N-representability conditions along a potential curve: starting from 6 electrons in 5 orbitals of the singlet C#[C][Ge][C]#C with its C2–Ge and Ge–C4 bonds stretched to 2.25 Å

We compare three geometries.
A. The singlet C₄H₂Ge (SMILES C#[C][Ge][C]#C, with its heavy atoms numbered from the left), with its C2–Ge and Ge–C4 bonds stretched from 1.96 to 2.25 Å. Bond lengths in Å: C1–C2 1.21.
B. The singlet C₄H₂Ge, with its C2–Ge and Ge–C4 bonds stretched from 1.96 to 2.70 Å. Bond lengths in Å: C1–C2 1.21.
C. The singlet C₄H₂Ge, with its C2–Ge and Ge–C4 bonds stretched from 1.96 to 3.20 Å. Bond lengths in Å: C1–C2 1.21.

We keep 6 electrons in 5 atom-centred combinations of RHF/def2-SVP orbitals, and freeze the other 52. They are 1 = sp(C2→Ge), 2 = sp(Ge→C2), 3 = s(Ge), 4 = p(C1), 5 = p(C2). At B, 2 = p(Ge→C2). At C, 2 = p(Ge→C2).

H = Σ h_pq E_pq + ½ Σ (pq|rs)(E_pq E_rs − δ_qr E_ps), where E_pq = a_p†a_q + b_p†b_q, and a and b annihilate up and down electrons. Our bounds are for this finite model, defined by these rounded integrals, with h_pq = h_qp, (pq|rs) = (qp|rs) = (rs|pq) and all others zero. Repulsion integrals under 3 were replaced by their mean field. All energies are in millihartree. H leaves out the nuclear repulsion and the frozen electrons' energy, which change with the geometry, so only the gaps can be compared between geometries. Each integral is given at A/B/C.
h11 = −2292/−2163/−2043, h22 = −1692/−1612/−1536, h33 = −1819/−1835/−1814, h44 = −1486/−1423/−1380, h55 = −1978/−1874/−1791, h12 = −228/−116/−54, h13 = −16/−9/−4, h14 = 4/3/2, h15 = 13/8/5, h23 = −213/−178/−134, h24 = −5/−3/−2, h25 = 22/8/6, h34 = −9/−4/−2, h35 = 19/8/3, h45 = −156/−157/−160
(11|11) = 732/681/646, (11|22) = 330/275/228, (11|33) = 234/211/184, (11|44) = 298/293/288, (11|55) = 582/561/547, (22|22) = 407/382/363, (22|33) = 361/366/365, (22|44) = 167/148/132, (22|55) = 265/224/189, (33|33) = 443/438/434, (33|44) = 137/126/115, (33|55) = 196/177/156, (44|44) = 617/617/616, (44|55) = 354/353/353, (55|55) = 627/623/623
(12|12) = 11/8/6, (13|13) = 3/0/0, (14|14) = 4/4/4, (15|15) = 74/73/71, (23|23) = 59/69/73, (25|25) = 3/0/0, (45|45) = 7/7/7
(11|12) = 12/5/0, (11|13) = −21/−11/−5, (11|15) = −4/0/0, (11|23) = 56/51/41, (11|45) = −23/−21/−20, (22|12) = 12/3/−3, (22|15) = −4/−3/0, (22|23) = 41/32/22, (22|45) = −5/−3/0, (33|12) = −10/−11/−11, (33|13) = 7/0/0, (33|15) = −6/−4/−3, (33|23) = −13/−13/−11, (33|25) = −4/0/0, (44|12) = 6/0/0, (44|13) = −10/−6/−3, (44|23) = 20/19/17, (44|45) = −11/−11/−11, (55|12) = 5/0/−3, (55|13) = −20/−11/−6, (55|23) = 42/38/31, (55|25) = 3/0/0, (55|45) = −12/−11/−11
(12|23) = 14/12/8, (13|23) = −10/−8/−6, (14|15) = −11/−11/−11, (15|23) = −4/0/0, (15|25) = 4/3/0, (15|35) = −3/0/0

We want one set of conditions that bounds the energy E of the lowest singlet well at all three geometries. Which are needed where? The variational 2-RDM (two-electron reduced density matrix) lower bound, or bootstrap, is a semidefinite program. Its unknowns are the one- and two-body moments (expectation values), and it minimizes ⟨H⟩ under conditions that the true state meets. The moments that it finds, the minimizer, need not be those of any state. They can be taken real, and averaged over spin rotations. We start with the sum rules ⟨N⟩ = 6, ⟨E_pq N⟩ = 6⟨E_pq⟩ and ⟨S²⟩ = 0, and with ⟨O†O⟩ ≥ 0 for every O that removes two electrons (the P condition), adds two (Q) or moves one (G). At each step we try further conditions, going on to larger ones, up to a limit, if none gains much. We shortlist them by their results, and from that list keep the cheapest that lowers the largest gap at least half as much as the best.

For orbital 1, say, α1 = a1†a1, β1 = b1†b1, α1′ = 1 − α1, n1 = E11, m1 = 2 − n1, q1 = n1 − 1, S1 is its spin, and s1 projects on single occupation. Numbers are computed in floating point unless they are called proved. Proved bounds are rounded outwards. Unproved energies and gains can be off by 1 in their last digit, as we round them so that they add up. Working uses the printed numbers, an expectation value given without working uses the unrounded moments, and a 0 may be a small number rounded.

The upper bounds come from trial states. Their main configurations are given as the number of electrons in each orbital, with their weights rounded down.
At A, the lowest singlet eigenvector is at −7526.840, with 11211 35.3%, 20211 25.6%, 11202 9.1%, 20220 8.9%, 11220 8.6%, 20202 5.1%.
At B, the lowest singlet eigenvector is at −7248.746, with 11211 38.5%, 20211 24.5%, 11202 10.2%, 11220 8.7%, 20220 8.6%, 20202 4.7%.
At C, the lowest singlet eigenvector is at −7025.281, with 11211 44.8%, 20211 19.6%, 11202 12.4%, 11220 9.3%, 20220 7.1%, 20202 3.7%.

Step 1. P, Q and G leave gaps of 2.501, 3.424 and 4.329.

We look at A. We show a few of the moments, rounded, in units of 10⁻⁴. We mostly pick ones that differ a lot from the trial state's, or that a test below depends on.
moment | meaning | trial state | minimizer
s2 | sp(Ge→C2) singly occupied | 5331 | 5418
s4 | p(C1) singly occupied | 6561 | 6618
S1·S2 | spin correlation of sp(C2→Ge) and sp(Ge→C2) | −3968 | −4047
S1·S5 | spin correlation of sp(C2→Ge) and p(C2) | 239 | 268
S4·S5 | spin correlation of p(C1) and p(C2) | −4884 | −4943
E23 | an electron from s(Ge) to sp(Ge→C2) | 171 | 185
E41E51 | electrons from sp(C2→Ge) to p(C1) and from sp(C2→Ge) to p(C2) | 162 | 375
Against the trial state, the minimizer changes the terms of H that move no electrons by −3.80. Among the others, it saves most on moving two electrons from sp(C2→Ge) to p(C1) and p(C2) (−0.47), then an electron from s(Ge) to sp(Ge→C2) (−0.24), then a pair from sp(C2→Ge) to p(C2) (−0.17).

To find the numbered tests, we scan thousands of simple inequalities at the minimizer, and pick a few that it breaks, favouring short ones with a large estimated gain. For contrast, we sometimes add one that it meets.

Erdahl's T1 condition is ⟨O†O + OO†⟩ ≥ 0 for any sum O of products of three annihilators. The three-body terms cancel.
(1) This tests the amplitude for moving two electrons from sp(C2→Ge) to p(C1) and p(C2) with the T1 operators u = a4b4a5, v = a1b1a4 and w = a3a5b5, writing (u,v) for ⟨u†v + vu†⟩.
(u,u) = ⟨α4β4α5 + α4′β4′α5′⟩ = ⟨½ − ½ s4 + ½ q4q5⟩ = 5000 − ½(6618) + ½(−3371) = 5.5
(v,v) = ⟨α1β1α4 + α1′β1′α4′⟩ = ⟨½ − ½ s1 + ½ q1q4⟩ = 5000 − ½(5412) + ½(487) = 2537.5
(w,w) = ⟨α3α5β5 + α3′α5′β5′⟩ = ⟨½ + ½ q5 − ½ s5 − ½ m3q5⟩ = 5000 + ½(−286) − ½(6603) − ½(−2) = 1556.5
(u,v) = ⟨−a5†b4†b1a1⟩ = ⟨−½ E41E51⟩ = −½(375) = −187.5
(u,w) = ⟨−a4†b4†b5a3⟩ = ⟨−½ E43E45⟩ = −½(171) = −85.5
(v,w) = 0
For O = 18u + v + w, (O,O) = 324(5.5) + 2537.5 + 1556.5 + 36(−187.5) + 36(−85.5) + 2(0) = −3952, which is impossible. The trial state gives 1992.

We look at B.
moment | meaning | trial state | minimizer
s4 | p(C1) singly occupied | 6599 | 6677
S1·S2 | spin correlation of sp(C2→Ge) and p(Ge→C2) | −4259 | −4343
S4·S5 | spin correlation of p(C1) and p(C2) | −4894 | −4979
E51² | a pair from sp(C2→Ge) to p(C2) | −158 | −260
E41E42 | electrons from sp(C2→Ge) to p(C1) and from p(Ge→C2) to p(C1) | −95 | −408
Against the trial state, the minimizer changes the terms of H that move no electrons by −4.66. Among the others, it saves most on moving a pair from sp(C2→Ge) to p(C2) (−0.75), then two electrons from sp(C2→Ge) to p(C1) and p(C2) (−0.63), then an electron from s(Ge) to p(Ge→C2) (−0.24).

(2) This tests the amplitude for moving two electrons from sp(C2→Ge) and p(Ge→C2) to p(C1) with the T1 operators u = a1a2b5, v = a4b4a5 and w = b1a2a5.
(u,u) = ⟨α1α2β5 + α1′α2′β5′⟩ = ⟨¼ + ¼ q1q2 + ¼ q1q5 + ¼ q2q5 + ⅓ S1·S2 − ⅓ S1·S5 − ⅓ S2·S5⟩ = 16
(v,v) = ⟨α4β4α5 + α4′β4′α5′⟩ = ⟨½ − ½ s4 + ½ q4q5⟩ = −1, which is already impossible
(w,w) = ⟨β1α2α5 + β1′α2′α5′⟩ = ⟨¼ + ¼ q1q2 + ¼ q1q5 + ¼ q2q5 − ⅓ S1·S2 − ⅓ S1·S5 + ⅓ S2·S5⟩ = 2655
(u,v) = 0
(u,w) = ⟨−a1†b5†b1a5⟩ = ⟨⅔ S1·S5⟩ = 258
(v,w) = ⟨−a4†b4†b1a2⟩ = ⟨−½ E41E42⟩ = 204
For O = 7u + 7v − w, (O,O) = 49(16) + 49(−1) + 2655 + 98(0) − 14(258) − 14(204) = −3078, which is impossible. The trial state gives 1544. Mixing in 3078/4622 ≈ 67% of the trial state would repair it, so alone it can close at most that much of the gap.

(3) Let T = S1 + S2 + S3, the spin of sp(C2→Ge), p(Ge→C2) and s(Ge), and X = s2 − s1 − s3. If just 2 is singly occupied, X = 1 and a spin is left over, so T² ≥ ¾. Otherwise X ≤ 0. So T² ≥ ¾X.
⟨T² − ¾X⟩ = ⟨(3/2) s1 + (3/2) s3 + 2 S1·S2 + 2 S1·S3 + 2 S2·S3⟩ = (3/2)(5806) + (3/2)(27) + 2(−4343) + 2(−13) + 2(−4) = 29.5, so it holds. The trial state gives 135.

We look at C.
moment | meaning | trial state | minimizer
q5 | excess electrons in p(C2) | 5 | −105
q1q5 | excess electrons in sp(C2→Ge) times excess electrons in p(C2) | −392 | −535
S1·S5 | spin correlation of sp(C2→Ge) and p(C2) | 508 | 572
S4·S5 | spin correlation of p(C1) and p(C2) | −4876 | −4991
E51² | a pair from sp(C2→Ge) to p(C2) | −130 | −316
Against the trial state, the minimizer changes the terms of H that move no electrons by −7.58. Among the others, it saves most on moving a pair from sp(C2→Ge) to p(C2) (−1.32), then two electrons from sp(C2→Ge) to p(C1) and p(C2) (−0.59).

(4) This tests the amplitude for moving two electrons from sp(C2→Ge) and p(C1) to p(Ge→C2) and p(C2) with the T1 operators u = b1a4a5, v = a1a4b5 and w = a2a5b5.
(u,u) = ⟨β1α4α5 + β1′α4′α5′⟩ = ⟨¼ + ¼ q1q4 + ¼ q1q5 + ¼ q4q5 − ⅓ S1·S4 − ⅓ S1·S5 + ⅓ S4·S5⟩ = 3
(v,v) = ⟨α1α4β5 + α1′α4′β5′⟩ = ⟨¼ + ¼ q1q4 + ¼ q1q5 + ¼ q4q5 + ⅓ S1·S4 − ⅓ S1·S5 − ⅓ S4·S5⟩ = 2946
(w,w) = ⟨α2α5β5 + α2′α5′β5′⟩ = ⟨½ − ½ s5 + ½ q2q5⟩ = 1873
(u,v) = ⟨−a1†b5†b1a5⟩ = ⟨⅔ S1·S5⟩ = 381
(u,w) = ⟨a2†b5†b1a4⟩ = ⟨⅙ E21E54 + ⅓ E51E24⟩ = 175
(v,w) = ⟨a2†a5†a4a1⟩ = ⟨⅙ E21E54 − ⅙ E51E24⟩ = 2016
For O = 9u − 2v + w, (O,O) = 81(3) + 4(2946) + 1873 − 36(381) + 18(175) − 4(2016) = −4730, which is impossible. The trial state gives 1819. So alone it can close at most 4730/6549 ≈ 72% of the gap.

(5) An odd number of electrons in p(Ge→C2), p(C1) and p(C2) leaves a net spin. With Y = q2 − q4 − q5 and T = S2 + S4 + S5, Y + 2Tz is odd, so its square is at least 1, and averaging over rotations gives 3Y² + 4T² ≥ 3.
⟨Y²⟩ = ⟨3 − s2 − s4 − s5 − 2 q2q4 − 2 q2q5 + 2 q4q5⟩ = 30000 − 6740 − 6777 − 6696 − 2(−396) − 2(442) + 2(−3232) = 3231
⟨T²⟩ = ⟨¾ s2 + ¾ s4 + ¾ s5 + 2 S2·S4 + 2 S2·S5 + 2 S4·S5⟩ = ¾(6740) + ¾(6777) + ¾(6696) + 2(476) + 2(−593) + 2(−4991) ≈ 4944
⟨3Y² + 4T² − 3⟩ = 3(3231) + 4(4944) − 30000 = −531, which is impossible. The trial state gives 149. So alone it can close at most 531/680 ≈ 78% of the gap.

T2 is like T1, but for products of a creator followed by two annihilators. Braces limit O to some orbitals. Three sets in braces give the orbitals for each of O's three factors. Doublet or quartet limits O to that spin. We can ask that a few orbitals have a positive reduced density matrix, with only the electron numbers and spins that the other orbitals can complete. Its higher moments are new unknowns, shared with any other condition on those orbitals.
A condition's cost is its number of Lagrange multipliers: one for an equation or inequality, and r(r + 1)/2 for each spin block with r rows, which makes 1000 for P, Q and G. Its gain is the rise in the bound when we add it and solve again.
To search for good orbitals for a type of condition, we estimate the gains of many choices at one geometry, solve with up to three of the most promising, and list the best at that geometry. Other candidates may just take the orbitals of a numbered test. In all we solve with 18 conditions, and list 12.
condition | cost | gain at A | gain at B | gain at C | largest gap
(3) alone | 1 | 0.000 | 0.000 | 0.000 | 4.329
(2) alone | 1 | 0.152 | 0.579 | 0.306 | 4.023
(4) alone | 1 | 0.000 | 0.131 | 0.456 | 3.873
(5) alone | 1 | 0.000 | 0.071 | 0.563 | 3.766
(1) with any coefficients | 6 | 0.295 | 0.611 | 0.353 | 3.976
(4) with any coefficients | 6 | 0.019 | 0.353 | 0.470 | 3.859
density matrix of {1,2} | 15 | 0.000 | 0.000 | 0.000 | 4.329
T1 on {5}{1,4}{2,4} | 34 | 0.346 | 1.024 | 1.173 | 3.156
T1 on {1,4,5} | 37 | 0.453 | 1.266 | 1.933 | 2.396
quartet T2 on {1,2,4} | 45 | 0.255 | 0.452 | 0.464 | 3.865
quartet T2 on {2,4,5} | 45 | 0.246 | 1.171 | 1.802 | 2.527
quartet T1 | 55 | 0.000 | 0.000 | 0.000 | 4.329
We keep T1 on {5}{1,4}{2,4}, and the gaps become 2.155, 2.400 and 3.156.

Step 2. The largest gap is at C.
moment | meaning | trial state | minimizer
q5 | excess electrons in p(C2) | 5 | −118
s4 | p(C1) singly occupied | 6630 | 6699
S2·S5 | spin correlation of p(Ge→C2) and p(C2) | −600 | −736
E51² | a pair from sp(C2→Ge) to p(C2) | −130 | −310
E41E52 | electrons from sp(C2→Ge) to p(C1) and from p(Ge→C2) to p(C2) | 234 | 584

(6) This tests the amplitude for moving two electrons from sp(C2→Ge) and p(Ge→C2) to p(C1) and p(C2) with the T2 operators u = b2†a4a5 and v = b2†a1a2.
(u,u) = ⟨β2′α4α5 + β2α4′α5′⟩ = ⟨¼ − ¼ q2q4 − ¼ q2q5 + ¼ q4q5 + ⅓ S2·S4 + ⅓ S2·S5 + ⅓ S4·S5⟩ = 2500 − ¼(−450) − ¼(489) + ¼(−3289) + ⅓(535) + ⅓(−736) + ⅓(−4855) ≈ −17.3, which is already impossible
(v,v) = ⟨α1α2β2′ + α1′α2′β2⟩ = ⟨½ s2 + ⅔ S1·S2⟩ = ½(6657) + ⅔(−4788) = 136.5
(u,v) = ⟨a4†a5†a2a1⟩ = ⟨⅙ E41E52 − ⅙ E51E42⟩ = ⅙(584) − ⅙(303) ≈ 47
For O = 3u − v, (O,O) = 9(−17.3) + 136.5 − 6(47) ≈ −301, which is impossible. The trial state gives 28.6.

(7) X = −q4 − q5, or 2 less the electrons in p(C1) and p(C2), takes integer values, so X² ≥ X.
⟨X⟩ = ⟨−q4 − q5⟩ = −(−4) − (−118) = 122
⟨X²⟩ = ⟨2 − s4 − s5 + 2 q4q5⟩ = 20000 − 6699 − 6669 + 2(−3289) = 54
⟨½X(X − 1)⟩ = ½(54) − ½(122) = −34, which is impossible. The trial state gives 16.2. So alone it can close at most 34/50.2 ≈ 68% of the gap.

We solve with 17 conditions, and list 8.
condition | cost | gain at A | gain at B | gain at C | largest gap
(6) alone | 1 | 0.000 | 0.118 | 0.321 | 2.835
(7) alone | 1 | 0.000 | 0.000 | 0.096 | 3.060
quartet T1 on {1,2,3,4} | 10 | 0.000 | 0.000 | 0.000 | 3.156
density matrix of {4,5} | 15 | 0.000 | 0.013 | 0.307 | 2.849
T1 on {1,4,5} | 37 | 0.164 | 0.271 | 0.785 | 2.371
T2 on {1,2}†{4,5}{4,5} | 39 | 0.385 | 0.582 | 0.808 | 2.348
quartet T2 on {2,4,5} | 45 | 0.068 | 0.401 | 0.800 | 2.356
T2 on {2}†{1,4}{2,5} | 46 | 0.000 | 0.138 | 0.524 | 2.632
We keep T1 on {1,4,5}, and the gaps become 1.991, 2.129 and 2.371.

Step 3. The largest gap is at C.
moment | meaning | trial state | minimizer
q5 | excess electrons in p(C2) | 5 | −25
s4 | p(C1) singly occupied | 6630 | 6686
S1·S5 | spin correlation of sp(C2→Ge) and p(C2) | 508 | 548
E51² | a pair from sp(C2→Ge) to p(C2) | −130 | −212
E41E52 | electrons from sp(C2→Ge) to p(C1) and from p(Ge→C2) to p(C2) | 234 | 416

(8) This tests the amplitude for moving two electrons from sp(C2→Ge) and p(Ge→C2) to p(C1) and p(C2) with the T1 operators u = a4b4a5, v = a1a2b4 and w = a4a5b5.
(u,u) = ⟨α4β4α5 + α4′β4′α5′⟩ = ⟨½ − ½ s4 + ½ q4q5⟩ = 6
(v,v) = ⟨α1α2β4 + α1′α2′β4′⟩ = ⟨¼ + ¼ q1q2 + ¼ q1q4 + ¼ q2q4 + ⅓ S1·S2 − ⅓ S1·S4 − ⅓ S2·S4⟩ = 97
(w,w) = ⟨α4α5β5 + α4′α5′β5′⟩ = ⟨½ − ½ s5 + ½ q4q5⟩ = 13
(u,v) = ⟨−a4†a5†a2a1⟩ = ⟨−⅙ E41E52 + ⅙ E51E42⟩ = −33
(u,w) = ⟨b5†b4 − b5†b4α4 − b5†b4α5⟩ = ⟨−½ E54n5 + ½ E54m4⟩ = 7
(v,w) = 0
For O = 3u + v − w, (O,O) = 9(6) + 97 + 13 + 6(−33) − 6(7) − 2(0) = −76, which is impossible. The trial state gives 52. So alone it can close at most 76/128 ≈ 59% of the gap.

(9) This tests the amplitude for moving two electrons from sp(C2→Ge) and p(Ge→C2) to p(C1) and p(C2) with the T2 operators u = b2†a4a5, v = b2†a1a2 and w = b4†a1a5.
(u,u) = ⟨β2′α4α5 + β2α4′α5′⟩ = ⟨¼ − ¼ q2q4 − ¼ q2q5 + ¼ q4q5 + ⅓ S2·S4 + ⅓ S2·S5 + ⅓ S4·S5⟩ = −3, which is already impossible
(v,v) = ⟨α1α2β2′ + α1′α2′β2⟩ = ⟨½ s2 + ⅔ S1·S2⟩ = 77
(w,w) = ⟨α1β4′α5 + α1′β4α5′⟩ = ⟨¼ − ¼ q1q4 + ¼ q1q5 − ¼ q4q5 + ⅓ S1·S4 + ⅓ S1·S5 + ⅓ S4·S5⟩ = 1438
(u,v) = ⟨a4†a5†a2a1⟩ = ⟨⅙ E41E52 − ⅙ E51E42⟩ = 33
(u,w) = ⟨−a4†b4†b2a1⟩ = ⟨−½ E41E42⟩ = 76
(v,w) = ⟨−a5†b2†b4a2⟩ = ⟨−⅙ E54 − ⅙ E54q2 − ⅓ E24E52⟩ = 7
For O = 20u − 7v − w, (O,O) = 400(−3) + 49(77) + 1438 − 280(33) − 40(76) + 14(7) = −8171, which is impossible. The trial state gives 1408. So alone it can close at most 8171/9579 ≈ 85% of the gap.

We solve with 16 conditions, and list 9.
condition | cost | gain at A | gain at B | gain at C | largest gap
(9) alone | 1 | 0.000 | 0.131 | 0.254 | 2.117
(8) alone | 1 | 0.000 | 0.003 | 0.088 | 2.283
(9) with any coefficients | 6 | 0.000 | 0.137 | 0.308 | 2.063
density matrix of {1,2} | 15 | 0.000 | 0.000 | 0.000 | 2.371
T2 on {1,2}†{4}{4,5} | 24 | 0.148 | 0.130 | 0.130 | 2.241
T1 on {1,2,3} | 37 | 0.086 | 0.084 | 0.085 | 2.286
quartet T1 | 55 | 0.000 | 0.000 | 0.000 | 2.371
T2 on {1,2,3}†{4,5}{4,5} | 84 | 0.355 | 0.524 | 0.663 | 1.708
quartet T2 on {1,4,5}†{1,2,5}{2,4,5} | 171 | 0.743 | 0.977 | 1.083 | 1.288
We keep T2 on {1,2,3}†{4,5}{4,5}, and the gaps become 1.636, 1.605 and 1.708.

Step 4. The largest gap is at C.
moment | meaning | trial state | minimizer
q5 | excess electrons in p(C2) | 5 | −25
s4 | p(C1) singly occupied | 6630 | 6646
S1·S5 | spin correlation of sp(C2→Ge) and p(C2) | 508 | 551
E51² | a pair from sp(C2→Ge) to p(C2) | −130 | −258
E41E52 | electrons from sp(C2→Ge) to p(C1) and from p(Ge→C2) to p(C2) | 234 | 513

(10) This tests the amplitude for moving two electrons from sp(C2→Ge) and p(C1) to p(Ge→C2) and p(C2) with the T1 operators u = a4b4a5, v = b1a2a4 and w = a2b2a5.
(u,u) = ⟨α4β4α5 + α4′β4′α5′⟩ = ⟨½ − ½ s4 + ½ q4q5⟩ = 6
(v,v) = ⟨β1α2α4 + β1′α2′α4′⟩ = ⟨¼ + ¼ q1q2 + ¼ q1q4 + ¼ q2q4 − ⅓ S1·S2 − ⅓ S1·S4 + ⅓ S2·S4⟩ = 3710
(w,w) = ⟨α2β2α5 + α2′β2′α5′⟩ = ⟨½ − ½ s2 + ½ q2q5⟩ = 1866
(u,v) = ⟨a5†b4†b1a2⟩ = ⟨⅓ E41E52 + ⅙ E51E42⟩ = 217
(u,w) = ⟨a4†b4†b2a2⟩ = ⟨½ E42²⟩ = −89
(v,w) = ⟨−a5†b2†b1a4⟩ = ⟨−⅓ E21E54 − ⅙ E51E24⟩ = −2229
For O = 10u − v − w, (O,O) = 100(6) + 3710 + 1866 − 20(217) − 20(−89) + 2(−2229) = −842, which is impossible. The trial state gives 360.

(11) This tests the amplitude for moving two electrons from sp(C2→Ge) and p(Ge→C2) to p(C1) and p(C2) with the T2 operators u = b2†a4a5, v = b5†a1a5 and w = b5†a2a4.
(u,u) = ⟨β2′α4α5 + β2α4′α5′⟩ = ⟨¼ − ¼ q2q4 − ¼ q2q5 + ¼ q4q5 + ⅓ S2·S4 + ⅓ S2·S5 + ⅓ S4·S5⟩ = 5
(v,v) = ⟨α1α5β5′ + α1′α5′β5⟩ = ⟨½ s5 + ⅔ S1·S5⟩ = 3672
(w,w) = ⟨α2α4β5′ + α2′α4′β5⟩ = ⟨¼ + ¼ q2q4 − ¼ q2q5 − ¼ q4q5 + ⅓ S2·S4 + ⅓ S2·S5 + ⅓ S4·S5⟩ = 1473
(u,v) = ⟨−a4†b5†b2a1⟩ = ⟨−⅓ E41E52 − ⅙ E51E42⟩ = −217
(u,w) = ⟨a5†b5†b2a2⟩ = ⟨½ E52²⟩ = −48
(v,w) = ⟨a1†a5†a4a2⟩ = ⟨⅙ E12E54 − ⅙ E52E14⟩ = 1703
For O = 12u + v − w, (O,O) = 144(5) + 3672 + 1473 + 24(−217) − 24(−48) − 2(1703) = −1597, which is impossible. The trial state gives 627. So alone it can close at most 1597/2224 ≈ 72% of the gap.

We solve with 21 conditions, and list 11.
condition | cost | gain at A | gain at B | gain at C | largest gap
(11) alone | 1 | 0.000 | 0.012 | 0.116 | 1.636
(10) with any coefficients | 6 | 0.000 | 0.001 | 0.072 | 1.636
density matrix of {1,2} | 15 | 0.000 | 0.000 | 0.000 | 1.708
T1 on {1,2,3} | 37 | 0.000 | 0.010 | 0.027 | 1.681
quartet T2 on {1,2,4} | 45 | 0.013 | 0.036 | 0.062 | 1.646
quartet T2 on {2,4,5} | 45 | 0.000 | 0.079 | 0.076 | 1.636
quartet T1 | 55 | 0.000 | 0.000 | 0.000 | 1.708
(10) for every choice of orbitals | 120 | 0.000 | 0.000 | 0.065 | 1.643
T1 on {1,2,4,5} | 220 | 0.425 | 0.644 | 0.872 | 1.211
density matrices of {1,2,4}, {1,4,5} and {2,4,5} | 273 | 0.951 | 0.954 | 1.057 | 0.685
T2 on {1,2,4,5}†{1,4}{4,5} | 484 | 0.514 | 0.422 | 0.442 | 1.266
We keep the density matrices of {1,2,4}, {1,4,5} and {2,4,5}, and the gaps become 0.685, 0.651 and 0.651.

Step 5. The largest gap is at A.
moment | meaning | trial state | minimizer
m3 | holes in s(Ge) | 82 | 93
q1q5 | excess electrons in sp(C2→Ge) times excess electrons in p(C2) | −460 | −493
S1·S5 | spin correlation of sp(C2→Ge) and p(C2) | 239 | 249
E23 | an electron from s(Ge) to sp(Ge→C2) | 171 | 189
E23² | a pair from s(Ge) to sp(Ge→C2) | −591 | −616

We solve with 14 conditions, and list 8.
condition | cost | gain at A | gain at B | gain at C | largest gap
quartet T1 | 55 | 0.000 | 0.000 | 0.000 | 0.685
density matrix of {1,2,5} | 91 | 0.098 | 0.071 | 0.138 | 0.587
T1 on {1,2,4,5} | 220 | 0.109 | 0.129 | 0.200 | 0.576
T1 on {1,2,3,4} | 220 | 0.081 | 0.174 | 0.239 | 0.604
quartet T2 on {1,2,4,5} | 300 | 0.138 | 0.152 | 0.246 | 0.547
density matrix of {1,2,4,5} | 475 | 0.479 | 0.408 | 0.423 | 0.243
quartet T2 on {2,3,4,5}†{1,3,4,5}{2,3,4,5} | 820 | 0.385 | 0.330 | 0.344 | 0.321
all of T1 | 875 | 0.431 | 0.367 | 0.379 | 0.284
We keep the density matrix of {1,2,4,5}, and the gaps become 0.206, 0.243 and 0.228.

T2′ extends T2 by letting each of its two squares add its own single annihilators, on any of the same orbitals, to O.
The non-parallelity error, the largest gap less the smallest, has gone from 1.828 to 0.037. For comparison, P, Q and G would leave 0.338, 0.469 and 0.525 with all of T1 at a cost of 875, or 0.019, 0.050 and 0.093 with all of T2′ at a cost of 10455.

For the conditions that we kept, the Lagrange multipliers write H as a constant plus terms with nonnegative expectation values (a sum-of-squares certificate, too long to print). Rounding them and the trial states, checking in exact arithmetic and rounding the result outwards proves −7527.046 ≤ E(A) ≤ −7526.839, −7248.989 ≤ E(B) ≤ −7248.745 and −7025.509 ≤ E(C) ≤ −7025.280.
Evaluating the certificate in the trial state shows where the remaining gap at B is, rounded so as to add up: 0.001 in P, 0.028 in Q, 0.159 in G, 0.019 in the density matrices of {1,2,4}, {1,4,5} and {2,4,5} and 0.036 in the density matrix of {1,2,4,5}. The other conditions have under 0.001 each.